# Onsager's bound, improved by the squares of the random-phase approximation: one N=N bond of isodiazene with its N1–N2 bond stretched to 1.35 Å

Isodiazene (H₂N₂, SMILES [NH2+]=[N-], with its heavy atoms numbered from the left), with its N1–N2 bond stretched from 1.19 to 1.35 Å. We keep 4 electrons in 4 localized RHF/6-31G* orbitals, and freeze the other 12. Filled in the mean field: 1 = σ(N1–N2), 2 = π(N1–N2). Empty: 3 = π*(N1–N2), 4 = σ*(N1–N2). The exchange integrals (pq|pq) listed below are rounded up, to keep the repulsion positive.

H = Σ h_pq E_pq + ½ Σ (pq|rs) (E_pq E_rs − δ_qr E_ps), where E_pq = a†_p↑ a_q↑ + a†_p↓ a_q↓. It is defined by these rounded integrals, in units of 5 millihartree, with h_pq = h_qp and (pq|rs) = (qp|rs) = (rs|pq). Any others are zero.
h11 = −575, h22 = −426, h33 = −342, h44 = −336, h14 = −33, h23 = −21
(11|11) = 162, (11|22) = 114, (11|33) = 111, (11|44) = 146, (22|22) = 112, (22|33) = 92, (22|44) = 107, (33|33) = 126, (33|44) = 119, (44|44) = 146
(12|12) = 12, (13|13) = 5, (14|14) = 37, (23|23) = 24, (24|24) = 6, (34|34) = 8
(11|14) = 5, (11|23) = 2, (22|14) = 16, (22|23) = 17, (33|14) = −17, (33|23) = −17, (44|14) = −5, (44|23) = −3
(12|13) = −1, (12|24) = 4, (12|34) = 7, (13|24) = 4, (13|34) = −3, (14|23) = 23

Proved bounds are rounded outwards, the gaps between them come from the printed numbers, and a number after “at most” is rounded up. Means, estimates and other approximate numbers below are rounded one at a time, so a list of them can miss its exact total in the last digit, and one that shows as zero may just be small. The bounds and gains that are used to compare choices come from unrounded coefficients, so a proof with rounded ones can differ from them. Choices that are combined are tuned again together, so their gains do not simply add.

The aim is to bound the lowest energy E of 4 electrons from below, by writing H as nonnegative operators plus a one-electron operator. Write E12 for E_pq with p = 1 and q = 2, n1 = E11, T12 = E12 + E21 and |A|² = A†A.

## The repulsion as a sum of squares

Measure the densities from their mean-field values: δn1 = n1 − 2, δn2 = n2 − 2, δn3 = n3 and δn4 = n4. Let X_pq be δn_p for p = q and T_pq for p < q, and W = ½ Σ (pq|rs) X_pq X_rs, summed over p ≤ q and r ≤ s. Then H − W = Σ h_pq E_pq + J − S. Here J is the mean field's Hartree potential less its Hartree energy, and S = ½ Σ (pr|rq) E_pq is the self-interaction:
J = −1004 + 552 n1 + 452 n2 + 406 n3 + 506 n4 + 42 T14 + 38 T23
S = 108 n1 + 77 n2 + 81.5 n3 + 98.5 n4 + 0.5 T14 − 0.5 T23

Completing the square in each X in turn (a Cholesky factorization) writes W as a sum of squares of Hermitian operators, whose weights are all positive: δn1 81, δn2 16, δn3 22, δn4 3.6, T12 6.0, T13 2.5, T14 8.3, T23 0.16, T24 0.42, T34 1.3. Dropping W, as Onsager did, leaves
H ≥ −1004 − 131 n1 − 51 n2 − 17.5 n3 + 71.5 n4 + 8.5 T14 + 17.5 T23
A one-electron operator is least when the lowest eigenvectors of its matrix are filled with two electrons each. Its eigenvalues, rounded down, are −131.36, −58.48, −10.03 and 71.85, so E ≥ −1004 − 2·131.36 − 2·58.48 = −1383.68. Here and below, weights and slacks are shown rounded, but the weights' signs and the bounds on the eigenvalues were checked in exact arithmetic.

## A trial state

H is small enough to diagonalize numerically, so we use the ground state and its energy to choose a short trial state, allowing up to seven configurations and 26 determinants in all. For an upper bound, mix these configurations, where |2↑↓0⟩ means a†_1↑ a†_1↓ a†_2↑ a†_3↓ acting on the vacuum, and so on:
φ1 = |2200⟩
φ2 = |↑↑↓↓⟩ − 2|↑↓↑↓⟩ + |↑↓↓↑⟩ + |↓↑↑↓⟩ − 2|↓↑↓↑⟩ + |↓↓↑↑⟩
φ3 = |0202⟩
φ4 = |2020⟩
φ5 = |2↑↓0⟩ − |2↓↑0⟩
φ6 = |↑02↓⟩ − |↓02↑⟩
φ7 = |0022⟩
The determinant |2200⟩ has the energy −2·575 − 2·426 + 162 + 112 + 4·114 − 2·12 = −1296. By the Slater–Condon rules, the lower triangle of ⟨φi|H + 1296|φj⟩ is
φ1: 0
φ2: 138, 4026
φ3: 37, 96, 446
φ4: 24, 96, 0, 184
φ5: 2, −198, 0, −66, 178
φ6: 0, −234, 0, −118, 84, 914
φ7: 0, 138, 24, 37, 0, −138, 672
Take ψ = 200 φ1 − 7 φ2 − 15 φ3 − 30 φ4 − 17 φ5 − 3 φ6 + 3 φ7. Then ⟨ψ|H + 1296|ψ⟩ = −469656 and ⟨ψ|ψ⟩ = 42318, so E ≤ −1296 − 469656/42318 ≤ −1307.09.

## Where the slack is

Dropping W treats every X as if it could stay at zero. But in |2200⟩ a transition density T_ia, from an orbital i to an emptier orbital a, has ⟨T_ia²⟩ = n_i − n_a, so the loss should be near ½ Σ (n_i − n_a)(ia|ia) = 5 + 37 + 24 + 6 = 72. The bounds are in fact about 76.59 apart, of which ⟨W⟩ in ψ is 57.70, and 18.89 is the one-electron operator's mean in ψ above its minimum.

## Squares that nearly vanish on the ground state

The de-excitation E_ia gives zero on the mean-field state, so a square built around it wastes little. With a little T_ia added, w E_ia + c T_ia = (w + c) E_ia + c E_ai has the form of an annihilation operator of the random-phase approximation. For any C = Σ c_pq X_pq and w > 0,
|w E_ia + C|²/w = w E_ai E_ia + ½ (T_ia C + C T_ia) + C²/w + ½ [E_ai − E_ia, C].
The two middle terms come out of W. The commutator is a one-electron operator, by [E_pq, E_rs] = δ_qr E_ps − δ_ps E_rq. The first term has to be paid for by the gap between the two orbitals' levels, which are the coefficients of n_i and n_a in the bound on H above. The operator E_ai E_ia is at most 2, and vanishes if a is empty or i is full, so for any split w = u + v with u, v ≥ 0,
2u (2 − n_i) + 2v n_a − w E_ai E_ia ≥ 0.
Subtracting this from H raises level i by 2u and lowers level a by 2v. For an estimate take C = c T_ia alone. It uses up the term ½ K T_ia² of W, where K = (ia|ia), when c + c²/w = K/2, and its commutator c (n_a − n_i) then gains c for each electron that i has more than a. The levels meet when 2w + 2c reaches their gap Δ, which gives c = KΔ/(2K + 2Δ).

| excitation i → a | K | Δ | c | w | estimated gain |
| --- | --- | --- | --- | --- | --- |
| 1 → 3 | 5 | 113.5 | 2.4 | 54.4 | 4.8 |
| 1 → 4 | 37 | 202.5 | 15.64 | 85.6 | 31.3 |
| 2 → 3 | 24 | 33.5 | 7.0 | 9.8 | 14.0 |
| 2 → 4 | 6 | 122.5 | 2.86 | 58.4 | 5.7 |

Excitations that share an orbital have to share its distance from the Fermi level, so begin with the best set that share none, leaving out any that gains under a tenth as much as the largest. That is 1 → 4 and 2 → 3, for an estimated gain of 45.3. Once T_ia² is used up, W can stay positive only if its other terms with T_ia go too. So each further X_pq enters C with about (ia|pq)/(1 + 2c/w), less whatever any other squares already take of that coupling. Since all the levels have to fit around one Fermi level, we take w and its split into u and v from a numerical optimization of every coefficient, and then tune them to suit this rule for C.

For 1 → 4 take u = 33 and v = 37:
132 − 66 n1 + 74 n4 − 70 E41E14 ≥ 0
|70 E14 + C14|²/70 ≥ 0, with C14 = 15.06 T14 + 3.4 δn1 + 9.9 δn2 − 10.7 δn3 − 3.3 δn4 + 14.09 T23
½ [E41 − E14, C14] = −15.06 n1 + 15.06 n4 + 3.35 T14

For 2 → 3 take u = 2.7 and v = 2.1:
10.8 − 5.4 n2 + 4.2 n3 − 4.8 E32E23 ≥ 0
|4.8 E23 + C23|²/4.8 ≥ 0, with C23 = 4.65 T23 + 0.2 δn1 + 4.4 δn2 − 4.3 δn3 − 0.6 δn4 + 0.97 T14
½ [E32 − E23, C23] = −4.65 n2 + 4.65 n3 + 4.35 T23

Subtract all these nonnegative operators from H. An exact Cholesky factorization confirms that what remains of W is still a sum of squares. Its terms in the T_ia² are roughly
2.5 T13² + 0.0039 T14² + 0.0092 T23² + 3.0 T24²
Dropping it leaves
H ≥ −1146.8 − 49.94 n1 − 40.95 n2 − 26.35 n3 − 17.56 n4 + 5.15 T14 + 13.15 T23
Its eigenvalues, rounded down, are −50.74, −48.7, −18.61 and −16.77, so E ≥ −1146.8 − 2·50.74 − 2·48.7 = −1345.68.

The lower bound is at most 38.59 below the upper bound. Evaluating each nonnegative part in ψ shows where that slack lies.

| part | slack |
| --- | --- |
| the bound on E41E14 | 1.26 |
| the square for 1 → 4 | 2.43 |
| the bound on E32E23 | 0.24 |
| the square for 2 → 3 | 7.27 |
| what remains of W | 11.71 |
| the one-electron part | 15.66 |
| rounding of the total and of the rows above | 0.02 |

## What to add next

- A square for another excitation takes its exchange integral out of W, but competes for the same gaps.
- The bound on E_ai E_ia is loose when both electrons have moved from i to a. Squares of pair operators can put that slack to use. A plain square leaves a loss of K − 2c = K²/(K + Δ), which is roughly twice the pair's true correlation energy, so they should win back about half of that.
- Any sum q of the δn is an integer, so q(q + 1) ≥ 0 and q(q − 1) ≥ 0. Subtracting a multiple of the first spends some of W to lower those orbitals' levels, and of the second to raise them, which can leave more room for u and v.
- A leftover term in T_ia lets the one-electron part mix i and a without paying any repulsion. Centring the squares on another density adds that density's potential, which can cancel the term.

With every coefficient optimized numerically, the inequalities used so far would give about −1344.79. The table has a selection of candidates. The last column is how much each candidate would add to that, optimized in the same way (computed, not proved).

| candidate | evidence | gain |
| --- | --- | --- |
| a square for 1 → 3 | what remains of W's T13² term is 4.8 in ψ, and level 3 is now 23.6 above level 1 | 3.51 |
| a square for 2 → 4 | what remains of W's T24² term is 5.7 in ψ, and level 4 is now 23.4 above level 2 | 4.08 |
| pair squares for 1 → 4 | ½ K²/(K + Δ) ≈ 2.86 | 2.56 |
| pair squares for 2 → 3 | ½ K²/(K + Δ) ≈ 5.01 | 4.54 |
| a downward shift of levels 2 and 3 | now at −41.0 and −26.4 | 0.00 |
| an upward shift of levels 2 and 3 | now at −41.0 and −26.4 | 0.00 |
| new centres | T23 has the coefficient 13.2, and level 3 is now 14.6 above level 2 | 19.68 |

Go through the best candidates in order of gain, keeping each that still adds enough to those already kept, up to three now and two more in a second and last round. What counts as enough is set afresh in each round, from its best gain and the distance to the upper bound. Take new centres and a square for 2 → 4, for a bound of about −1321.35. We also tried pair squares for 2 → 3 on top of the first, but the gain was only 2.07.

After that the others would add: a square for 1 → 3, 2.27; pair squares for 1 → 4, 2.07; pair squares for 2 → 3, 2.06; a downward shift of levels 2 and 3, 0.00; an upward shift of levels 2 and 3, 0.00.

Take a square for 1 → 3 and pair squares for 1 → 4 as well, for a bound of about −1316.93.

## The improved proof

Start again from Onsager's form of H, with new weights and with operators D in place of the C. The weights are found as before, and the D follow the same rule as the C. With that rule and the rounding, the proof can fall short of the optimized bound.

With the pair operator P_p = a_p↓ a_p↑, the bound on E_ai E_ia still holds after subtracting 2u |P_i†|² + 2v |P_a|². Put in their place 2u |P_i† + t P_a†|² + 2v |P_a + t P_i|², which nearly vanish if −t is near the amplitude for moving the pair from i to a. Since 2 (P_a†P_i + P_i†P_a) = T_ia² − 2 E_ai E_ia + n_a − n_i, 2|P_i|² ≤ n_i and 2|P_a†|² ≤ 2 − n_a, that gives
2u (2 − n_i) + 2v n_a + ½ s (T_ia² + n_a − n_i) + u t² (2 − n_a) + v t² n_i − w E_ai E_ia ≥ 0,
where s = 2 (u + v) t and w = u + v + s. We round u t² and v t² up.

For 1 → 4 take u = 33.7, v = 33.2 and s = 10, so that t ≈ 0.07:
135.18 − 72.21 n1 + 71.21 n4 + 5 T14² − 76.9 E41E14 ≥ 0
|76.9 E14 + D14|²/76.9 ≥ 0, with D14 = 11.34 T14 + 3.8 δn1 + 10.4 δn2 − 11.2 δn3 − 3.6 δn4 + 13.87 T23
½ [E41 − E14, D14] = −11.34 n1 + 11.34 n4 + 3.7 T14

For 2 → 3 take u = 7.4 and v = 7.4:
29.6 − 14.8 n2 + 14.8 n3 − 14.8 E32E23 ≥ 0
|14.8 E23 + D23|²/14.8 ≥ 0, with D23 = 6.57 T23 + 0.3 δn1 + 7 δn2 − 6.9 δn3 − 0.9 δn4 + 2.67 T14
½ [E32 − E23, D23] = −6.57 n2 + 6.57 n3 + 6.95 T23

For 2 → 4 take u = 0 and v = 10.9:
21.8 n4 − 10.9 E42E24 ≥ 0
|10.9 E24 + D24|²/10.9 ≥ 0, with D24 = 2.34 T24 + 3.1 T12 + 1.81 T13 + 0.4 T34
½ [E42 − E24, D24] = −2.34 n2 + 2.34 n4 + 1.55 T14 − 0.2 T23

For 1 → 3 take u = 5.2 and v = 0:
20.8 − 10.4 n1 − 5.2 E31E13 ≥ 0
|5.2 E13 + D13|²/5.2 ≥ 0, with D13 = 1.66 T13 − 1.2 T12 + 0.86 T24 − 1.9 T34
½ [E31 − E13, D13] = −1.66 n1 + 1.66 n3 + 0.95 T14 − 0.6 T23

To recentre, replace each X by X − x in the D and in what remains of W, and each E_ia in its square by E_ia − x_ia/2. These squares stay nonnegative, and the commutators don't change. The x are tuned numerically along with the weights, and x_ia tends to have the opposite sign to the leftover coefficient of T_ia:
−0.04 for δn1, −0.14 for δn2, 0.14 for δn3, 0.04 for δn4, 0.14 for T14, −0.3 for T23
The old squares minus the new ones is linear in the X, and joins the one-electron part. It is Σ (pq|rs) x_pq (X_rs − ½ x_rs) + ½ Σ (w − 2s) x_ia (T_ia − ½ x_ia). That comes to
11.30039 − 0.96 n1 − 5.94 n2 + 7.8 n3 + 1.88 n4 − 2.757 T14 − 11.16 T23

Subtract all these nonnegative operators from H. An exact Cholesky factorization confirms that what remains of W is still a sum of squares. Its terms in the T_ia² are roughly
0.0095 T13² + 0.0061 T14² + 0.012 T23² + 0.015 T24²
Dropping it leaves
H ≥ −1178.27961 − 36.35 n1 − 33.23 n2 − 32.73 n3 − 33.31 n4 − 0.457 T14 + 0.19 T23
Its eigenvalues, rounded down, are −36.42, −33.3, −33.25 and −32.67, so E ≥ −1178.27961 − 2·36.42 − 2·33.3 = −1317.71961.

The lower bound is at most 10.63 below the upper bound. Evaluating each nonnegative part in ψ shows where that slack lies.

| part | slack |
| --- | --- |
| the bound on E41E14 | 0.49 |
| the square for 1 → 4 | 0.99 |
| the bound on E32E23 | 0.75 |
| the square for 2 → 3 | 2.54 |
| the bound on E42E24 | 0.54 |
| the square for 2 → 4 | 1.73 |
| the bound on E31E13 | 0.26 |
| the square for 1 → 3 | 1.29 |
| what remains of W | 1.70 |
| the one-electron part | 0.32 |
| rounding of the total and of the rows above | 0.02 |

## Result

So, rounding outwards, −1317.72 ≤ E ≤ −1307.09 is proved for this Hamiltonian. The window is 10.63 wide (about 53 millihartree), against the 11.09 by which the upper bound lies below the mean-field determinant. Diagonalizing in floating point gives E ≈ −1307.45, which isn't part of the proof.

# The same method for 6 electrons in 5 orbitals of azetidine with its N–H9 bond stretched to 1.85 Å

Azetidine (C₃H₇N, SMILES C1CNC1, with its heavy atoms numbered from the left), with its N–H9 bond stretched from 1.01 to 1.85 Å. Bond lengths in Å: C2–N 1.47. We keep 6 electrons in 5 localized RHF/cc-pVDZ orbitals, and freeze the other 26. Filled in the mean field: 1 = σ(N–H9), 2 = σ(C2–N), 3 = sp(N). Empty: 4 = σ*(C2–N), 5 = σ*(N–H9).

H = Σ h_pq E_pq + ½ Σ (pq|rs) (E_pq E_rs − δ_qr E_ps), where E_pq = a†_p↑ a_q↑ + a†_p↓ a_q↓. It is defined by these rounded integrals, in millihartree, with h_pq = h_qp and (pq|rs) = (qp|rs) = (rs|pq). Any others are zero.
h11 = −2432, h22 = −3317, h33 = −3137, h44 = −2215, h55 = −2399, h12 = −35, h13 = −87, h14 = 8, h15 = −614, h23 = −208, h24 = 467, h25 = −14, h34 = 39, h35 = −36, h45 = −15
(11|11) = 475, (11|22) = 384, (11|33) = 418, (11|44) = 353, (11|55) = 489, (22|22) = 758, (22|33) = 514, (22|44) = 662, (22|55) = 432, (33|33) = 770, (33|44) = 488, (33|55) = 485, (44|44) = 647, (44|55) = 401, (55|55) = 539
(12|12) = 23, (13|13) = 31, (14|14) = 13, (15|15) = 178, (23|23) = 30, (24|24) = 166, (25|25) = 24, (34|34) = 32, (35|35) = 44, (45|45) = 20
(11|12) = 22, (11|13) = 26, (11|14) = 5, (11|15) = 8, (11|23) = 7, (11|24) = −77, (11|25) = 17, (11|34) = 6, (11|35) = 26, (11|45) = −3, (22|12) = −10, (22|13) = −10, (22|14) = −24, (22|15) = 155, (22|23) = 19, (22|24) = −62, (22|25) = −5, (22|34) = −40, (22|35) = −12, (22|45) = 10, (33|12) = −3, (33|13) = 3, (33|14) = 13, (33|15) = 177, (33|23) = 31, (33|24) = −141, (33|25) = −8, (33|34) = 9, (33|35) = 3, (33|45) = 32, (44|12) = −14, (44|13) = −6, (44|14) = −22, (44|15) = 140, (44|23) = 10, (44|24) = −15, (44|25) = −7, (44|34) = −32, (44|35) = −7, (44|45) = 14, (55|12) = 17, (55|13) = 19, (55|14) = 7, (55|15) = 40, (55|23) = 12, (55|24) = −107, (55|25) = 12, (55|34) = 4, (55|35) = 23, (55|45) = 5
(12|13) = 12, (12|14) = −9, (12|15) = 3, (12|23) = −4, (12|24) = −17, (12|25) = 22, (12|34) = 5, (12|35) = 14, (12|45) = −16, (13|14) = −2, (13|23) = −3, (13|24) = −2, (13|25) = 13, (13|34) = 8, (13|35) = 35, (13|45) = −7, (14|15) = −7, (14|23) = 1, (14|24) = −12, (14|25) = −12, (14|34) = 4, (14|35) = −4, (14|45) = 13, (15|23) = 8, (15|24) = −60, (15|25) = 1, (15|34) = −1, (15|45) = 14, (23|24) = −18, (23|25) = −4, (23|34) = −23, (23|35) = −4, (23|45) = 2, (24|25) = −6, (24|34) = −8, (24|35) = −3, (24|45) = −7, (25|34) = 3, (25|35) = 16, (25|45) = −19, (34|35) = 10, (34|45) = 1, (35|45) = −10

The aim is to bound the lowest energy E of 6 electrons from below, by writing H as nonnegative operators plus a one-electron operator.

## The repulsion as a sum of squares

Measure the densities from their mean-field values: δn1 = n1 − 2, δn2 = n2 − 2, δn3 = n3 − 2, δn4 = n4 and δn5 = n5. Then H − W = Σ h_pq E_pq + J − S.
J = −9270 + 2554 n1 + 3312 n2 + 3404 n3 + 3006 n4 + 2812 n5 + 18 T12 + 38 T13 − 12 T14 + 680 T15 + 114 T23 − 560 T24 + 8 T25 − 50 T34 + 34 T35 + 78 T45
S = 360 n1 + 500.5 n2 + 453.5 n3 + 439 n4 + 402.5 n5 − T12 + 14.5 T13 − 6 T14 + 59 T15 + 35 T23 − 64 T24 − 0.5 T25 − 26.5 T34 + 11.5 T35 + 8 T45

Completing the square in each X in turn (a Cholesky factorization) writes W as a sum of squares of Hermitian operators, whose weights are all positive: δn1 238, δn2 224, δn3 166, δn4 33, δn5 14, T12 9.6, T13 11, T14 1.9, T15 36, T23 13, T24 23, T25 0.62, T34 1.9, T35 1.4, T45 0.21. Dropping W, as Onsager did, leaves
H ≥ −9270 − 238 n1 − 505.5 n2 − 186.5 n3 + 352 n4 + 10.5 n5 − 16 T12 − 63.5 T13 + 2 T14 + 7 T15 − 129 T23 − 29 T24 − 5.5 T25 + 15.5 T34 − 13.5 T35 + 55 T45
Its eigenvalues, rounded down, are −556, −259.1, −118.8, 4 and 362.2, so E ≥ −9270 − 2·556 − 2·259.1 − 2·118.8 = −11137.8.

## A trial state

H is small enough to diagonalize numerically, so we use the ground state and its energy to choose a short trial state, allowing up to seven configurations and 26 determinants in all. For an upper bound, mix these configurations, where |022↑↓⟩ means a†_2↑ a†_2↓ a†_3↑ a†_3↓ a†_4↑ a†_5↓ acting on the vacuum, and so on:
φ1 = |22200⟩
φ2 = |02202⟩
φ3 = |20220⟩
φ4 = |↑↑2↓↓⟩ − 2|↑↓2↑↓⟩ + |↑↓2↓↑⟩ + |↓↑2↑↓⟩ − 2|↓↑2↓↑⟩ + |↓↓2↑↑⟩
φ5 = |00222⟩
φ6 = |22002⟩
φ7 = |022↑↓⟩ − |022↓↑⟩
The determinant |22200⟩ has the energy −2·2432 − 2·3317 − 2·3137 + 475 + 758 + 770 + 4·384 + 4·418 + 4·514 − 2·23 − 2·31 − 2·30 = −10673. By the Slater–Condon rules, the lower triangle of ⟨φi|H + 10673|φj⟩ is
φ1: 0
φ2: 178, 562
φ3: 166, 0, 1881
φ4: −360, −264, −264, 16278
φ5: 0, 166, 178, −360, 2431
φ6: 44, 31, 0, 0, 0, 919
φ7: −14, 140, 0, 198, 12, 0, 1928
Take ψ = 200 φ1 − 57 φ2 − 17 φ3 + 3 φ4 + 5 φ5 − 7 φ6 + 5 φ7. Then ⟨ψ|H + 10673|ψ⟩ = −3167331 and ⟨ψ|ψ⟩ = 43770, so E ≤ −10673 − 3167331/43770 ≤ −10745.3.

## Where the slack is

Dropping W treats every X as if it could stay at zero. But in |22200⟩ a transition density T_ia, from an orbital i to an emptier orbital a, has ⟨T_ia²⟩ = n_i − n_a, so the loss should be near ½ Σ (n_i − n_a)(ia|ia) = 13 + 178 + 166 + 24 + 32 + 44 = 457. The bounds are in fact about 392.5 apart, of which ⟨W⟩ in ψ is 332.4, and 60.0 is the one-electron operator's mean in ψ above its minimum. Rounding accounts for the remaining 0.1.

## Squares that nearly vanish on the ground state

| excitation i → a | K | Δ | c | w | estimated gain |
| --- | --- | --- | --- | --- | --- |
| 1 → 4 | 13 | 590 | 6.4 | 289 | 13 |
| 1 → 5 | 178 | 248.5 | 52 | 72 | 104 |
| 2 → 4 | 166 | 857.5 | 69.5 | 359 | 139 |
| 2 → 5 | 24 | 516 | 11.5 | 247 | 23 |
| 3 → 4 | 32 | 538.5 | 15 | 254 | 30 |
| 3 → 5 | 44 | 197 | 18 | 81 | 36 |

Excitations that share an orbital have to share its distance from the Fermi level, so begin with the best set that share none, leaving out any that gains under a tenth as much as the largest. That is 1 → 5 and 2 → 4, for an estimated gain of 243. Once T_ia² is used up, W can stay positive only if its other terms with T_ia go too. So each further X_pq enters C with about (ia|pq)/(1 + 2c/w), less whatever any other squares already take of that coupling.

For 1 → 5 take u = 36 and v = 0:
144 − 72 n1 − 36 E51E15 ≥ 0
|36 E15 + C15|²/36 ≥ 0, with C15 = 40.1 T15 − 2 δn1 + 45 δn2 + 48 δn3 + 43 δn4 + 7 δn5 − 3 T14 + 2 T23 − 5.5 T24 − T34 + 4 T45
½ [E51 − E15, C15] = −40.1 n1 + 40.1 n5 − 2 T14 − 4.5 T15 − 1.5 T45

For 2 → 4 take u = 93 and v = 67:
372 − 186 n2 + 134 n4 − 160 E42E24 ≥ 0
|160 E24 + C24|²/160 ≥ 0, with C24 = 59.1 T24 − 44 δn1 − 28 δn2 − 72 δn3 − δn4 − 60 δn5 − 10 T12 − T13 − 7 T14 − 24.2 T15 − 10 T23 − 3 T25 − 5 T34 − 2 T35 − 3 T45
½ [E42 − E24, C24] = −59.1 n2 + 59.1 n4 + 3.5 T12 − 5 T14 + 2.5 T23 − 13.5 T24 + 1.5 T25 − 5 T34 − 1.5 T45

Subtract all these nonnegative operators from H. An exact Cholesky factorization confirms that what remains of W is still a sum of squares. Its terms in the T_ia² are roughly
5.9 T14² + 0.57 T15² + 1.2 T24² + 12 T25² + 16 T34² + 22 T35²
Dropping it leaves
H ≥ −9786 − 125.9 n1 − 260.4 n2 − 186.5 n3 + 158.9 n4 − 29.6 n5 − 19.5 T12 − 63.5 T13 + 9 T14 + 11.5 T15 − 131.5 T23 − 15.5 T24 − 7 T25 + 20.5 T34 − 13.5 T35 + 58 T45
Its eigenvalues, rounded down, are −372.5, −142.5, −71.8, −34.5 and 177.6, so E ≥ −9786 − 2·372.5 − 2·142.5 − 2·71.8 = −10959.6.

The lower bound is at most 214.3 below the upper bound.

| part | slack |
| --- | --- |
| the bound on E51E15 | 5.6 |
| the square for 1 → 5 | 18.4 |
| the bound on E42E24 | 2.6 |
| the square for 2 → 4 | 22.3 |
| what remains of W | 116.3 |
| the one-electron part | 49.1 |

## What to add next

With every coefficient optimized numerically, the inequalities used so far would give about −10955.1. The table has a selection of candidates. The last column is how much each candidate would add to that, optimized in the same way (computed, not proved).

| candidate | evidence | gain |
| --- | --- | --- |
| a square for 1 → 4 | what remains of W's T14² term is 11 in ψ, and level 4 is now 285 above level 1 | 3.2 |
| a square for 2 → 5 | what remains of W's T25² term is 22 in ψ, and level 5 is now 231 above level 2 | 18.9 |
| a square for 3 → 4 | what remains of W's T34² term is 31 in ψ, and level 4 is now 345 above level 3 | 29.9 |
| a square for 3 → 5 | what remains of W's T35² term is 38 in ψ, and level 5 is now 157 above level 3 | 26.3 |
| pair squares for 1 → 5 | ½ K²/(K + Δ) ≈ 37.1 | 10.6 |
| pair squares for 2 → 4 | ½ K²/(K + Δ) ≈ 13.5 | 15.7 |
| a downward shift of levels 1 and 5 | now at −126 and −30 | 0.0 |
| an upward shift of levels 1 and 5 | now at −126 and −30 | 7.3 |
| new centres | T15 has the coefficient 12, and level 5 is now 96 above level 1 | 38.9 |

Take new centres, a square for 3 → 4 and a square for 3 → 5, for a bound of about −10882.3.

After that the others would add: a square for 1 → 4, 5.8; a square for 2 → 5, 7.9; pair squares for 1 → 5, 13.3; pair squares for 2 → 4, 14.3; a downward shift of levels 1 and 5, 0.0; an upward shift of levels 1 and 5, 4.3.

Take pair squares for 2 → 4 as well, for a bound of about −10868.0.

## The improved proof

Start again from Onsager's form of H, with new weights and with operators D in place of the C.

For 1 → 5 take u = 44 and v = 0:
176 − 88 n1 − 44 E51E15 ≥ 0
|44 E15 + D15|²/44 ≥ 0, with D15 = 42.9 T15 − 2.3 δn1 + 49 δn2 + 51.7 δn3 + 47.1 δn4 + 6.7 δn5 − 0.1 T12 − 0.1 T13 − 3.2 T14 + 1.4 T23 − 6 T24 − 0.5 T34 − 0.1 T35 + 4.4 T45
½ [E51 − E15, D15] = −42.9 n1 + 42.9 n5 + 0.05 T13 − 2.2 T14 − 4.5 T15 − 0.05 T25 − 0.05 T35 − 1.6 T45

For 2 → 4 take u = 99, v = 63 and s = 54, so that t ≈ 0.17:
401.6 − 223.2 n2 + 150.2 n4 + 27 T24² − 216 E42E24 ≥ 0
|216 E24 + D24|²/216 ≥ 0, with D24 = 45.5 T24 − 54.5 δn1 − 34.9 δn2 − 89.1 δn3 − 2.1 δn4 − 73.9 δn5 − 11.8 T12 − 1.2 T13 − 9 T14 − 29.7 T15 − 12.8 T23 − 4.1 T25 − 4.8 T34 − 1.8 T35 − 4.1 T45
½ [E42 − E24, D24] = −45.5 n2 + 45.5 n4 + 4.5 T12 − 5.9 T14 + 2.4 T23 − 16.4 T24 + 2.05 T25 − 6.4 T34 − 2.05 T45

For 3 → 4 take u = 0 and v = 38:
76 n4 − 38 E43E34 ≥ 0
|38 E34 + D34|²/38 ≥ 0, with D34 = 11.9 T34 + δn1 − 24.4 δn2 + 3.8 δn3 − 18.9 δn4 − 0.4 δn5 + 2.1 T12 + 3.3 T13 + 2.4 T14 − 0.5 T15 − 14.4 T23 − 0.8 T24 + T25 + 3.8 T35 + T45
½ [E43 − E34, D34] = −11.9 n3 + 11.9 n4 − 1.2 T13 + 1.65 T14 + 0.4 T23 − 7.2 T24 + 11.35 T34 − 0.5 T35 + 1.9 T45

For 3 → 5 take u = 14 and v = 0:
56 − 28 n3 − 14 E53E35 ≥ 0
|14 E35 + D35|²/14 ≥ 0, with D35 = 11.7 T35 + 9.3 δn1 − 2.8 δn2 + 0.4 δn3 − 1.1 δn4 + 8.2 δn5 + 5 T12 + 12.8 T13 − 1.7 T14 − 0.5 T23 − 0.1 T24 + 5.9 T25 + 1.4 T34 − 3.8 T45
½ [E53 − E35, D35] = −11.7 n3 + 11.7 n5 + 6.4 T15 − 2.95 T23 − 0.25 T25 + 1.9 T34 − 3.9 T35 + 0.7 T45

To recentre, replace each X by X − x in the D and in what remains of W, and each E_ia in its square by E_ia − x_ia/2. The x are tuned numerically along with the weights, and x_ia tends to have the opposite sign to the leftover coefficient of T_ia:
−0.22 for δn1, −0.06 for δn2, −0.18 for δn3, 0.06 for δn4, 0.4 for δn5, −0.22 for T12, 0.46 for T13, −0.08 for T14, 0.1 for T15, 0.22 for T23, 0.02 for T24, 0.06 for T25, −0.12 for T35, −0.32 for T45
The old squares minus the new ones is linear in the X, and joins the one-electron part. It is Σ (pq|rs) x_pq (X_rs − ½ x_rs) + ½ Σ (w − 2s) x_ia (T_ia − ½ x_ia). That comes to
−7.768 + 20.38 n1 + 5.94 n2 − 26.5 n3 + 7.92 n4 + 24.16 n5 + 7.28 T12 + 11.48 T13 − 5.62 T14 − 2.48 T15 + 3.2 T23 + 2.8 T24 + 9.18 T25 − 5.26 T34 + 13.68 T35 − 8.24 T45

Subtract all these nonnegative operators from H. An exact Cholesky factorization confirms that what remains of W is still a sum of squares. Its terms in the T_ia² are roughly
5.5 T14² + 0.18 T15² + 0.080 T24² + 9.4 T25² + 0.12 T34² + 0.13 T35²
Dropping it leaves
H ≥ −9911.368 − 86.72 n1 − 230.86 n2 − 161.4 n3 + 76.32 n4 − 19.94 n5 − 13.22 T12 − 50.87 T13 + 2.83 T14 + 2.62 T15 − 125.65 T23 − 2.6 T24 + 1.93 T25 + 3.39 T34 + 4.63 T35 + 47.81 T45
Its eigenvalues, rounded down, are −333.6, −105.7, −40, −39.6 and 96.2, so E ≥ −9911.368 − 2·333.6 − 2·105.7 − 2·40 = −10869.968.

The lower bound is at most 124.7 below the upper bound.

| part | slack |
| --- | --- |
| the bound on E51E15 | 6.8 |
| the square for 1 → 5 | 14.7 |
| the bound on E42E24 | 2.7 |
| the square for 2 → 4 | 7.6 |
| the bound on E43E34 | 1.4 |
| the square for 3 → 4 | 9.0 |
| the bound on E53E35 | 0.0 |
| the square for 3 → 5 | 25.3 |
| what remains of W | 41.7 |
| the one-electron part | 15.3 |
| rounding of the total and of the rows above | 0.2 |

## Result

So, rounding outwards, −10870.0 ≤ E ≤ −10745.3 is proved for this Hamiltonian. The window is 124.7 millihartree wide, against the 72.3 by which the upper bound lies below the mean-field determinant. Diagonalizing in floating point gives E ≈ −10749.6, which isn't part of the proof.